Sharing out the kinetic energy in He₆H₂¹³⁺ as a piece of the diamond lattice

Nuclei 1–8, of charges 2, 2, 1, 2, 2, 1, 2, 2, are fixed at (0,0,2), (0,2,0), (1,1,1), (1,3,3), (2,0,0), (2,2,2), (3,1,3) and (3,3,1), in units of 1.2/√3. An electron in ℝ³, at distances r₁, …, r₈ from them, has H = −½Δ − 2/r₁ − 2/r₂ − 1/r₃ − 2/r₄ − 2/r₅ − 1/r₆ − 2/r₇ − 2/r₈ in atomic units. How well do fragments of fewer than 8 nuclei bound its ground energy E from below?

Bounds are rounded outwards (lower ones down, upper ones up). Gaps, and the percentages of them closed, come from the printed bounds.

The point group D₃d makes the sites within {1,2,4,5,7,8} and {3,6} equivalent. The distances are
site | to 1 | to 2 | to 3 | to 4 | to 5 | to 6 | to 7 | to 8
1 | 0 | 1.96 | 1.2 | 2.30 | 1.96 | 1.96 | 2.30 | 3.02
3 | 1.2 | 1.2 | 0 | 1.96 | 1.2 | 1.2 | 1.96 | 1.96

If H is an average of Hamiltonians with charges on fewer sites, E is at least the average of their ground energies, since H's ground state is a trial state for each of these fragments. If each fragment's weight is shared among its images under D₃d, it's enough to match the total charges 12 on {1,2,4,5,7,8} and 2 on {3,6}. Single atoms do best with charge 14 each and the weights 6/7 and 1/7, which gives E ≥ −98. For more sites, a search with linear programs picks weights, and charges in steps of 1. Beyond pairs it skips some sets of sites, favouring the most spread out. Pairs are certified in spheroidal coordinates, larger fragments by Birman–Schwinger.

With nearest-neighbour pairs:
−½Δ − 12/r₁ − 2/r₃ (sites 1.2 apart) ≥ −73.67, weight 1
Its images average to H, so E ≥ −73.67.

With all pairs:
−½Δ − 7/r₁ − 7/r₆ (sites 1.96 apart) ≥ −28.08, weight 2/7
−½Δ − 7/r₁ − 7/r₈ (sites 3.02 apart) ≥ −26.82, weight 5/7
The charges add up: (2/7)(7) + (5/7)(14) = 12 on {1,2,4,5,7,8}; (2/7)(7) = 2 on {3,6}. So E ≥ −(2/7)(28.08) − (5/7)(26.82) ≥ −27.18.

With triples:
−½Δ − 5/r₁ − 5/r₂ − 5/r₆ (sites 1.96, 1.96, 1.96 apart) ≥ −17.83, weight 2/5
−½Δ − 4/r₁ − 4/r₂ − 4/r₇ (sites 1.96, 2.30, 3.02 apart) ≥ −12.01, weight 1/3
−½Δ − 5/r₁ − 5/r₂ − 5/r₇ ≥ −17.73, weight 4/15
The charges add up: (2/5)(10) + (1/3)(12) + (4/15)(15) = 12 on {1,2,4,5,7,8}; (2/5)(5) = 2 on {3,6}. So E ≥ −(2/5)(17.83) − (1/3)(12.01) − (4/15)(17.73) ≥ −15.87.

With quadruples:
−½Δ − 4/r₁ − 4/r₂ − 4/r₅ − 4/r₆ (sites 1.96, 1.96, 1.96, 1.96, 1.96, 1.96 apart) ≥ −14.44, weight 1/2
−½Δ − 3/r₁ − 3/r₂ − 3/r₇ − 3/r₈ (sites 1.96, 2.30, 3.02, 3.02, 2.30, 1.96 apart) ≥ −8.59, weight 1/2
The charges add up: (1/2)(12) + (1/2)(12) = 12 on {1,2,4,5,7,8}; (1/2)(4) = 2 on {3,6}. So E ≥ −(1/2)(14.44) − (1/2)(8.59) ≥ −11.52.

All 8 nuclei together, with 16 Sturmian shells each, give −9.3449 ≤ E ≤ −9.3359 in 1.6 s. Gaps are measured from −9.3359.
fragments | site sets tried | lower | gap/(−E) | previous gap closed | added time
atoms | 2 | −98 | 950% | – | –
nearest-neighbour pairs | 2 | −73.67 | 689% | 27% | 0.2 s
all pairs | 6 | −27.18 | 191% | 72% | 0.1 s
triples | 7 | −15.87 | 70% | 63% | 6.6 s
quadruples | 9 | −11.52 | 23% | 67% | 13 s

By weight, the chosen pairs are 2.72 apart, against 1.96 over all 28 pairs. Searching again without one pair and its equivalents takes −27.18 to −27.71 for {1,8} and −27.34 for {1,6}. The pair bound lets each fragment choose its own state, with these uncertified moments:
state | ⟨−½Δ⟩ | ⟨1/r⟩ at 1,2,4,5,7,8 | ⟨1/r⟩ at 3,6
{1,6}, charges 7, 7 | 24.5 | 3.75 | 3.75
{1,8}, charges 7, 7 | 24.5 | 3.67 | –
all 8 | 1.3 | 0.688 | 1.20
On average they pay 24.5 of kinetic energy for 51.7 of attraction, where the real state pays 1.3 for 10.6.

The nuclei repel by at least 43.62, so the −27.18 from all pairs, unlike the atoms' bound, puts this geometry above −2, the energy of He⁺ and 7 distant bare nuclei.